Ground-state bootstrap of a chain of quartic oscillators

On the whole of ℝ⁴, with ħ = 1, H = ½(p_x² + p_y² + p_z² + p_w²) + V and
  V = 0.5(x² + y² + z² + w²) + 0.25(x⁴ + y⁴ + z⁴ + w⁴) + [(x² − y²)² + (y² − z²)² + (z² − w²)²].
Bound the ground energy E₀ on both sides.

Bounds, including derived ones, are rounded outwards (lower ones down, upper ones up). Widths and growth factors come from the printed numbers, and keep two significant digits.

Expanded, V = 1.25x⁴ − 2x²y² + 2.25y⁴ − 2y²z² + 2.25z⁴ − 2z²w² + 1.25w⁴ + 0.5x² + 0.5y² + 0.5z² + 0.5w². The ground state is invariant under w → −w, z → −z, y → −y, x → −x and (x, y, z, w) → (w, z, y, x). The partial derivatives of V are
  V_x = 5x³ − 4xy² + x
  V_y = −4x²y + 9y³ − 4yz² + y
  V_z = −4y²z + 9z³ − 4zw² + z
  V_w = −4z²w + 5w³ + w
Stationarity, ⟨[H, O]⟩ = 0, gives
  O = xp_x: ⟨p_x²⟩ = 5⟨x⁴⟩ − 4⟨x²y²⟩ + ⟨x²⟩
  O = yp_y: ⟨p_y²⟩ = −4⟨x²y²⟩ + 9⟨y⁴⟩ − 4⟨y²z²⟩ + ⟨y²⟩
So E₀ = ⟨ε⟩, with ε = 3.75x⁴ − 6x²y² + 6.75y⁴ − 6y²z² + 6.75z⁴ − 6z²w² + 3.75w⁴ + x² + y² + z² + w².

Every state has ⟨O†O⟩ ≥ 0, and the ground state also has ⟨O†[H, O]⟩ ≥ 0, as O cannot lower its energy. For O = ∂_x + W, with a polynomial W, these are ⟨P⟩ ≥ 0 and ⟨N⟩ ≥ 0, where
  P = xV_x + W² − W_x, N = ½V_xx − 2WV_x + 0.5|∇W|², and likewise in the other variables.

From below:
  O = ∂_x + 1.2x: P₁ = 5x⁴ − 4x²y² + 2.44x² − 1.2
  O = ∂_y + 1.2y: P₂ = −4x²y² + 9y⁴ − 4y²z² + 2.44y² − 1.2
  O = ∂_z + 1.2z: P₃ = −4y²z² + 9z⁴ − 4z²w² + 2.44z² − 1.2
  O = ∂_w + 1.2w: P₄ = −4z²w² + 5w⁴ + 2.44w² − 1.2
  ε − 0.5P₁ − 0.5P₂ − 0.5P₃ − 0.5P₄ = 1.25x⁴ − 2x²y² + 2.25y⁴ − 2y²z² + 2.25z⁴ − 2z²w² + 1.25w⁴ − 0.22x² − 0.22y² − 0.22z² − 0.22w² + 2.4
This equals 2.17 + vᵀGv, where the positive pivots of G's Gaussian elimination show that it is a sum of squares:
  v = (w², z², y², x², 1), G = [1.25, −1, 0, 0, −0.11; −1, 2.25, −1, 0, −0.11; 0, −1, 2.25, −1, −0.11; 0, 0, −1, 1.25, −0.11; −0.11, −0.11, −0.11, −0.11, 0.23], pivots ≈ 1.3, 1.5, 1.6, 0.61, 0.036
Hence E₀ ≥ 2.17.

From above:
  O = ∂_x + 3.4x: N₅ = −34x⁴ + 27.2x²y² + 0.7x² − 2y² + 6.28
  O = ∂_y + 4.5y: N₆ = 36x²y² − 81y⁴ + 36y²z² − 2x² + 4.5y² − 2z² + 10.625
  O = ∂_z + 4.5z: N₇ = 36y²z² − 81z⁴ + 36z²w² − 2y² + 4.5z² − 2w² + 10.625
  O = ∂_w + 3.4w: N₈ = 27.2z²w² − 34w⁴ − 2z² + 0.7w² + 6.28
  −ε − 0.18N₅ − 0.14N₆ − 0.14N₇ − 0.18N₈ = 2.37x⁴ − 3.936x²y² + 4.59y⁴ − 4.08y²z² + 4.59z⁴ − 3.936z²w² + 2.37w⁴ − 0.846x² − 0.99y² − 0.99z² − 0.846w² − 5.2358
This equals −7.1 + vᵀGv:
  v = (w², z², y², x², 1), G = [2.37, −1.968, 0, 0, −0.423; −1.968, 4.59, −2.04, 0, −0.495; 0, −2.04, 4.59, −1.968, −0.495; 0, 0, −1.968, 2.37, −0.423; −0.423, −0.495, −0.495, −0.423, 1.8642], pivots ≈ 2.4, 3.0, 3.2, 1.2, 0.15
Hence E₀ ≤ 7.1.

Give weight 1 to x, y, z and w and weight 2 to each momentum. Both conditions, for all O up to a total weight, and stationarity, for products of two such O, form a semidefinite program in the moments. Its least and greatest ⟨H⟩ bound E₀, and its duals are checked exactly. The width between the bounds is relative to the zero-point energy, E₀ − min V ≈ 3.32.

constraints | free moments | lower | upper | width | seconds
⟨V⟩ with position moments only | 8 | 0 | none | — | 0.06
weight 2, without ⟨O†[H, O]⟩ ≥ 0 | 8 | 2.20 | none | — | 0.1
weight 2 (19 operators) | 8 | 2.20 | 6.92 | 1.4 | 0.1
weight 3 (55 operators) | 22 | 3.308 | 3.49 | 0.055 | 0.5
weight 4 (140 operators) | 51 | 3.32302 | 3.3276 | 0.0014 | 2
weight 5 (316 operators) | 109 | 3.3233364 | 3.323369 | 9.8×10⁻⁶ | 8
weight 6 (660 operators) | 216 | 3.32334086 | 3.32334110 | 7.2×10⁻⁸ | 80

Trial states give E₀ ≤ 3.338 (Hartree product) and E₀ ≤ 3.3233423 (15 oscillator states a variable). The bootstrap's upper bound passes the first at weight 4.

With constraints left out at weight 4, each bound's distance from the opposite end of the best interval, [3.32334086, 3.32334110], grows by the factor in brackets:

restriction | lower | upper
no product of two momenta | 3.3219 (×4.5) | 3.3288 (×1.3)
no O above weight 2 mixes variables | 3.231 (×290) | 3.63 (×72)
no O above weight 2 mixes three variables | 3.32300 (×1.1) | 3.3283 (×1.2)
⟨O†O⟩ only without momenta | 2.43 (×2800) | 3.74 (×98)
⟨O†[H, O]⟩ ≥ 0 only to weight 3, stationarity kept | 3.308 (×48) | 3.49 (×39)

The same constraints bound other means. The further columns are uncertified.

mean of | certified at weight 4 | a loose optimum at weight 2, without ⟨O†[H, O]⟩ ≥ 0 | Hartree product state
x² | [0.2669, 0.2682] | 0.4196 | 0.27
y² | [0.2380, 0.2399] | 0.42 | 0.24
x²y² | [0.0692, 0.0704] | 0.18 | 0.063
y²w² | [0.0637, 0.0651] | 0.18 | 0.063
x⁴ | [0.19400, 0.19464] | 0.1761 | 0.19
p_x² | [0.9590, 0.9608] | 0.60 | 0.96

The loose optimum has ⟨x⁴⟩/⟨x²⟩² = 1.00, as if |x| took a single value, while the true ratio is in [2.697, 2.733]. O = x − 0.09x³ + 0.08xy² + 0.01xz² has zero mean, ⟨O[H, O]⟩ ≤ 0.4564 and ⟨O²⟩ ≥ 0.2455, so E₁ − E₀ ≤ 1.860 (diagonalization gives 1.848). The variance of y is at least 0.238, so the dipole sum rule makes its polarizability at least 4 × 0.238² ≥ 0.226.